Ground-state bootstrap of a star of quartic oscillators

On the whole of ℝ⁴, with ħ = 1, H = ½(p_x² + p_y² + p_z² + p_w²) + V and
  V = (x² + y² + z² + w²) + 0.1(x⁴ + y⁴ + z⁴ + w⁴) + 0.1(x − w)⁴ + 0.5(xy + xz) + x.
Bound the ground energy E₀ on both sides.

Bounds, including derived ones, are rounded outwards (lower ones down, upper ones up). Widths, growth factors and percentages come from the printed numbers, and keep two significant digits.

Expanded, V = 0.2x⁴ − 0.4x³w + 0.6x²w² − 0.4xw³ + 0.1y⁴ + 0.1z⁴ + 0.2w⁴ + x² + 0.5xy + 0.5xz + y² + z² + w² + x. The ground state is invariant under (y, z) → (z, y). The partial derivatives of V are
  V_x = 0.8x³ − 1.2x²w + 1.2xw² − 0.4w³ + 2x + 0.5y + 0.5z + 1
  V_y = 0.4y³ + 0.5x + 2y
  V_z = 0.4z³ + 0.5x + 2z
  V_w = −0.4x³ + 1.2x²w − 1.2xw² + 0.8w³ + 2w
Stationarity, ⟨[H, O]⟩ = 0, gives
  O = xp_x: ⟨p_x²⟩ = 0.8⟨x⁴⟩ − 1.2⟨x³w⟩ + 1.2⟨x²w²⟩ − 0.4⟨xw³⟩ + 2⟨x²⟩ + 0.5⟨xy⟩ + 0.5⟨xz⟩ + ⟨x⟩
  O = yp_y: ⟨p_y²⟩ = 0.4⟨y⁴⟩ + 0.5⟨xy⟩ + 2⟨y²⟩
  O = wp_w: ⟨p_w²⟩ = −0.4⟨x³w⟩ + 1.2⟨x²w²⟩ − 1.2⟨xw³⟩ + 0.8⟨w⁴⟩ + 2⟨w²⟩
  O = p_x: 0.8⟨x³⟩ − 1.2⟨x²w⟩ + 1.2⟨xw²⟩ − 0.4⟨w³⟩ + 2⟨x⟩ + 0.5⟨y⟩ + 0.5⟨z⟩ + 1 = 0
  O = p_y: 0.4⟨y³⟩ + 0.5⟨x⟩ + 2⟨y⟩ = 0
  O = xp_y − yp_x: −0.8⟨x³y⟩ + 1.2⟨x²yw⟩ + 0.4⟨xy³⟩ − 1.2⟨xyw²⟩ + 0.4⟨yw³⟩ + 0.5⟨x²⟩ − 0.5⟨y²⟩ − 0.5⟨yz⟩ − ⟨y⟩ = 0
So E₀ = ⟨ε⟩, with ε = 0.6x⁴ − 1.2x³w + 1.8x²w² − 1.2xw³ + 0.3y⁴ + 0.3z⁴ + 0.6w⁴ + 2x² + xy + xz + 2y² + 2z² + 2w² + 1.5x.

Every state has ⟨O†O⟩ ≥ 0, and the ground state also has ⟨O†[H, O]⟩ ≥ 0, as O cannot lower its energy.

Give weight 1 to x, y, z and w and weight 2 to each momentum. Both conditions, for all O up to a total weight, and stationarity, for products of two such O, form a semidefinite program in the moments. Its least and greatest ⟨H⟩ bound E₀, and its duals are checked exactly. The width between the bounds is relative to the zero-point energy, E₀ − min V ≈ 3.13.

constraints | free moments | lower | upper | width | seconds
⟨V⟩ with position moments only | 45 | −0.2695 | none | — | 0.05
weight 2, without ⟨O†[H, O]⟩ ≥ 0 | 39 | 2.74 | none | — | 0.09
weight 2 (19 operators) | 60 | 2.74 | 3.03 | 0.093 | 0.2
weight 3 (55 operators) | 226 | 2.85736 | 2.8620 | 0.0015 | 8

Trial states give E₀ ≤ 2.887 (Hartree product) and E₀ ≤ 2.85779 (15 oscillator states a variable). The bootstrap's upper bound passes the first at weight 3.

With constraints left out at weight 3, each bound's distance from the opposite end of the best interval, [2.85736, 2.85779], grows by the factor in brackets:

restriction | lower | upper
⟨O†O⟩ only without momenta | 1.75 (×2600) | 3.00 (×31)
⟨O†[H, O]⟩ ≥ 0 only to weight 2, stationarity kept | 2.74 (×270) | 3.03 (×37)
⟨O†O⟩ only to weight 2 | 2.74 (×270) | 3.02 (×35)
no O of weight 3 acts on y or z | 2.812 (×110) | 2.916 (×13)
no O of weight 3 acts on w | 2.828 (×69) | 2.901 (×9.4)

The same constraints bound other means. The further columns are uncertified.

mean of | certified at weight 3 | a loose optimum at weight 2, without ⟨O†[H, O]⟩ ≥ 0 | Hartree product state
x | [−0.3745, −0.3728] | −0.36 | −0.37
y | [0.07804, 0.07879] | 0.074 | 0.078
w | [−0.0783, −0.0767] | −0.085 | −0.084
x² | [0.4323, 0.4344] | 0.44 | 0.42
y² | [0.33347, 0.33439] | 0.35 | 0.33
w² | [0.2981, 0.2993] | 0.32 | 0.29
xy | [−0.05924, −0.05842] | −0.062 | −0.029
zw | [−0.01141, −0.01076] | −0.0098 | −0.0065
x⁴ | [0.5021, 0.5046] | 0.43 | 0.46

O = y − z − 0.01y² + 0.01z² has zero mean, ⟨O[H, O]⟩ ≤ 0.9971 and ⟨O²⟩ ≥ 0.6436, so E₁ − E₀ ≤ 1.550 (diagonalization gives 1.359). The variance of w is at least 0.291, so the dipole sum rule makes its polarizability at least 4 × 0.291² ≥ 0.338. A Gaussian with variances 0.28, 0.32, 0.32 and 0.28, centred at (−0.37, 0.08, 0.08, −0.09), gives E₀ ≤ 2.8906, above the best upper bound by 1.0% of the zero-point energy.